Adsorbed layer on the two-sublattice honeycomb lattice, with a hard core, V₂′, V₃, ε_A and ε_B

The infinite two-sublattice honeycomb lattice consists of the integer points (x, y) with x − y ≡ 1 (type A) or 2 (type B) mod 3, with metric R² = x² + xy + y². Each site has an occupation n = 0 or 1, and H = Σ V nᵢnⱼ, counting each pair once, with couplings labelled by symmetry class. No two particles may form a pair of class 1 or 2. A particle also costs ε_A on type A and ε_B on type B. The particles model adatoms on the fcc (A) and hcp (B) hollows of a (111) face, ignoring any lower symmetry of the substrate.

class | R² | example | pairs per site
1 | 1 | (1,0) to (0,1), A–B | 3/2
2 | 3 | (1,0) to (0,2), A–A | 3/2
2′ | 3 | (2,0) to (0,1), B–B | 3/2
3 | 4 | (1,0) to (−1,0), A–B | 3/2

Bound the least energy per site E₀ at each coverage θ from 0 to close packing, for (V₂′, V₃, ε_A, ε_B) = (10, −5, 0, 1), (20, −3, 17, 0), (2, 1, 1, 0), (8, 3, 0, 4), (5, 3, 4, 0) and (12, 10, 9, 0).

With spatial averages θ = ⟨n⟩ and P = ⟨nᵢnⱼ⟩, the energy per site is E = (3/2)V₂′P₂′ + (3/2)V₃P₃ + (1/2)ε_A θ_A + (1/2)ε_B θ_B. An inequality that holds in every state of a small cluster can be averaged over all the cluster's symmetry images. That makes it a linear constraint on these moments in any configuration, periodic or not. Below, a, b, c, … are the values on a cluster's sites, in order, and brackets give the classes of their pairs. Coexisting domains of two structures attain the chord between their points (θ, E). Kanamori's method proves a chord to be E₀ by writing E minus the chord as a sum of nonnegative terms. Overall θ = (θ_A + θ_B)/2.

For (10, −5, 0, 1), E = (1/2)θ_B + 15P₂′ − (15/2)P₃. A search of periodic cells suggests these structures, with moments (θ_A, θ_B, P₂′, P₃):
I: the empty lattice; (0, 0, 0, 0); θ = 0, E = 0
II: particles only at (1,0), (1,2), with periods (2,2), (−2,4) (8-site 2×2 cell); (1/4, 1/4, 0, 1/4); θ = 1/4, E = −7/4
III: particles only where 4x − y ≡ 1, 8, 11, 14, 20 mod 21 (14-site √7×√7 cell); (1/7, 4/7, 2/7, 1/7); θ = 5/14, E = 7/2
IV: vacancies on type A and particles on type B; (0, 1, 1, 0); θ = 1/2, E = 31/2

On the pair a (−1,0), b (1,0) [types BA; in class 3], L₁ = ⟨a(1−b)⟩ = θ_B − P₃ ≥ 0.
On the sites of L₁, L₂ = ⟨b(1−a)⟩ = θ_A − P₃ ≥ 0.
Chord I–II is exact, as E + 7θ = 4L₁ + (7/2)L₂ + 15P₂′ ≥ 0.
On the centred triangle a (1,0), b (−1,1), c (0,1), d (0,2) [types AABA; all pairs excluded], only one particle fits, so L₃ = 1 − 3θ_A − θ_B ≥ 0.
On the centred triangle a (1,−1), b (1,0), c (2,0), d (0,1) [types BABB; ab, bc, bd excluded; ac, ad, cd in class 2′], the integer N = a+b+c+d has ⟨N⟩ = θ_A + 3θ_B and ⟨N²⟩ = θ_A + 3θ_B + 6P₂′, so (N−1)(N−2) ≥ 0 gives L₄ = 1 − θ_A − 3θ_B + 3P₂′ ≥ 0.
Chord II–III is exact, as E − (49θ − 14) = (15/2)L₂ + 9L₃ + 5L₄ ≥ 0.
On (1,0), (2,0), (0,1) [types ABB; ab, ac excluded; bc in 2′], (a+b+c−1)(a+b+c−2) ≥ 0 gives L₅ = 1 − θ_A − 2θ_B + P₂′ ≥ 0.
Chord III–IV is exact, as E − (84θ − 53/2) = (15/2)L₂ + (23/2)L₃ + 15L₅ ≥ 0.
Also 1/2 − θ = (1/6)L₃ + (1/3)(1 − θ_B), so IV is close-packed.

So at chemical potential μ the ground state has θ = 1/4 for −7 < μ < 49 and θ = 5/14 for 49 < μ < 84. A linear program at fixed θ also bounds E₀, starting from the range that the one-site moments leave each term alone (Fréchet's inequalities). The table gives its bound at the θ of II, III and IV as larger clusters are admitted, and the worst gap there, relative to |E| = 31/2 of IV.

θ | 1/4 | 5/14 | 1/2 | gap
each term alone (Fréchet) | −7/4 | −5/2 | −7/2 | 123%
plus L on ≤ 3 sites | −7/4 | −2 | 0 | 100%
plus L on ≤ 4 sites | −7/4 | 7/2 | 31/2 | 0

For (20, −3, 17, 0), E = (17/2)θ_A + 30P₂′ − (9/2)P₃. The candidates are:
I: θ = 0, E = 0
V: particles only at (0,1), with periods (3,0), (0,3) (6-site √3×√3 cell); (0, 1/3, 0, 0); θ = 1/6, E = 0
II: θ = 1/4, E = 1
III: θ = 5/14, E = 64/7
IV: θ = 1/2, E = 30

Chord I–V is exact, as E = (9/2)L₂ + 4θ_A + 30P₂′ ≥ 0.
Chord V–II is exact, as E − (12θ − 2) = (9/2)L₂ + 2L₄ + 24P₂′ ≥ 0.
Chord II–III is exact, as E − (76θ − 18) = (9/2)L₂ + 8L₃ + 10L₄ ≥ 0.
Chord III–IV is exact, as E − (146θ − 43) = (9/2)L₂ + 13L₃ + 30L₅ ≥ 0.
So θ = 1/6 for 0 < μ < 12, θ = 1/4 for 12 < μ < 76 and θ = 5/14 for 76 < μ < 146. At θ = 1/2 the linear program's bound, with Fréchet's inequalities always kept, drops from 30 to 17/2 without L₃. No other single L matters there.

For (2, 1, 1, 0), E = (1/2)θ_A + 3P₂′ + (3/2)P₃. The candidates are:
I: θ = 0, E = 0
V: θ = 1/6, E = 0
VI: particles only where 4x − y ≡ 1, 11 mod 12 (8-site cell); (1/4, 1/4, 0, 1/6); θ = 1/4, E = 3/8
VII: particles only where 4x − y ≡ 1, 8, 14 mod 15 (10-site cell); (1/5, 2/5, 2/15, 2/15); θ = 3/10, E = 7/10
III: θ = 5/14, E = 8/7
IV: θ = 1/2, E = 3

Chord I–V is exact, as E = (1/2)θ_A + 3P₂′ + (3/2)P₃ ≥ 0.
On the regular hexagon a (1,0), b (2,0), c (0,1), d (2,1), e (0,2), f (1,2) [types ABBAAB; ab, ac, ad, ae, bd, ce, de, df, ef excluded; bc, bf, cf in 2′; af, be, cd in 3], N = a+b+c+d+e+f has ⟨N⟩ = 3θ_A + 3θ_B and ⟨N²⟩ = 3θ_A + 3θ_B + 6P₂′ + 6P₃, so (N−1)(N−2) ≥ 0 gives L₆ = 1 − 3θ_A − 3θ_B + 3P₂′ + 3P₃ ≥ 0.
Chord V–VI is exact, as E − ((9/2)θ − 3/4) = (1/4)L₄ + (1/2)L₆ + (3/4)P₂′ ≥ 0.
Chord VI–VII is exact, as E − ((13/2)θ − 5/4) = (1/4)L₃ + (1/2)L₄ + (1/2)L₆ ≥ 0.
On a (1,0), b (2,0), c (0,1), d (2,1), e (0,2) [types ABBAA; ab, ac, ad, ae, bd, ce, de excluded; bc in 2′; be, cd in 3], N = a+b+c+d+e has ⟨N⟩ = 3θ_A + 2θ_B and ⟨N²⟩ = 3θ_A + 2θ_B + 2P₂′ + 4P₃, so (N−1)(N−2) ≥ 0 gives L₇ = 1 − 3θ_A − 2θ_B + P₂′ + 2P₃ ≥ 0.
Chord VII–III is exact, as E − ((31/4)θ − 13/8) = (1/8)L₃ + (3/4)L₄ + (3/4)L₇ ≥ 0.
Chord III–IV is exact, as E − (13θ − 7/2) = (1/2)L₃ + (9/4)L₅ + (3/4)L₇ ≥ 0.
So θ = 1/6 for 0 < μ < 9/2, θ = 1/4 for 9/2 < μ < 13/2, θ = 3/10 for 13/2 < μ < 31/4 and θ = 5/14 for 31/4 < μ < 13. At θ = 1/2 the linear program's bound drops from 3 to 5/2 without L₃. No other single L matters there.

For (8, 3, 0, 4), E = 2θ_B + 12P₂′ + (9/2)P₃. The candidates are:
I: θ = 0, E = 0
VIII: particles only at (1,0), with periods (3,0), (0,3) (6-site √3×√3 cell); (1/3, 0, 0, 0); θ = 1/6, E = 0
VI: θ = 1/4, E = 5/4
VII: θ = 3/10, E = 3
III: θ = 5/14, E = 73/14
IV: θ = 1/2, E = 14

Chord I–VIII is exact, as E = 2θ_B + 12P₂′ + (9/2)P₃ ≥ 0.
Chord VIII–VI is exact, as E − (15θ − 5/2) = L₃ + (3/2)L₆ + (15/2)P₂′ ≥ 0.
Chord VI–VII is exact, as E − (35θ − 15/2) = (7/2)L₃ + (5/2)L₄ + (3/2)L₆ ≥ 0.
Chord VII–III is exact, as E − ((155/4)θ − 69/8) = (25/8)L₃ + (13/4)L₄ + (9/4)L₇ ≥ 0.
Chord III–IV is exact, as E − ((123/2)θ − 67/4) = (19/4)L₃ + (39/4)L₅ + (9/4)L₇ ≥ 0.
So θ = 1/6 for 0 < μ < 15, θ = 1/4 for 15 < μ < 35, θ = 3/10 for 35 < μ < 155/4 and θ = 5/14 for 155/4 < μ < 123/2. At θ = 1/2 the linear program's bound drops from 14 to 37/4 without L₃. No other single L matters there.

For (5, 3, 4, 0), E = 2θ_A + (15/2)P₂′ + (9/2)P₃. The candidates are:
I: θ = 0, E = 0
V: θ = 1/6, E = 0
IX: particles only at (2,0), (0,1), with periods (3,0), (0,3) (6-site √3×√3 cell); (0, 2/3, 1/3, 0); θ = 1/3, E = 5/2
III: θ = 5/14, E = 43/14
IV: θ = 1/2, E = 15/2

Chord I–V is exact, as E = 2θ_A + (15/2)P₂′ + (9/2)P₃ ≥ 0.
Chord V–IX is exact, as E − (15θ − 5/2) = L₄ + (3/2)L₆ ≥ 0.
Chord IX–III is exact, as E − (24θ − 11/2) = L₄ + (9/4)L₅ + (9/4)L₇ ≥ 0.
Chord III–IV is exact, as E − (31θ − 8) = (1/2)L₃ + (21/4)L₅ + (9/4)L₇ ≥ 0.
So θ = 1/6 for 0 < μ < 15, θ = 1/3 for 15 < μ < 24 and θ = 5/14 for 24 < μ < 31. At θ = 1/2 the linear program's bound drops from 15/2 to 7 without L₃. No other single L matters there.

For (12, 10, 9, 0), E = (9/2)θ_A + 18P₂′ + 15P₃. The candidates are:
I: θ = 0, E = 0
V: θ = 1/6, E = 0
IX: θ = 1/3, E = 6
IV: θ = 1/2, E = 18

Chord I–V is exact, as E = (9/2)θ_A + 18P₂′ + 15P₃ ≥ 0.
Chord V–IX is exact, as E − (36θ − 6) = (9/4)L₄ + (15/4)L₆ + (15/4)P₃ ≥ 0.
Chord IX–IV is exact, as E − (72θ − 18) = (45/4)L₅ + (27/4)L₇ + (3/2)P₃ ≥ 0.
So θ = 1/6 for 0 < μ < 36 and θ = 1/3 for 36 < μ < 72.

The searches whose results were kept took 0.02 s, with candidate clusters and inequalities already listed.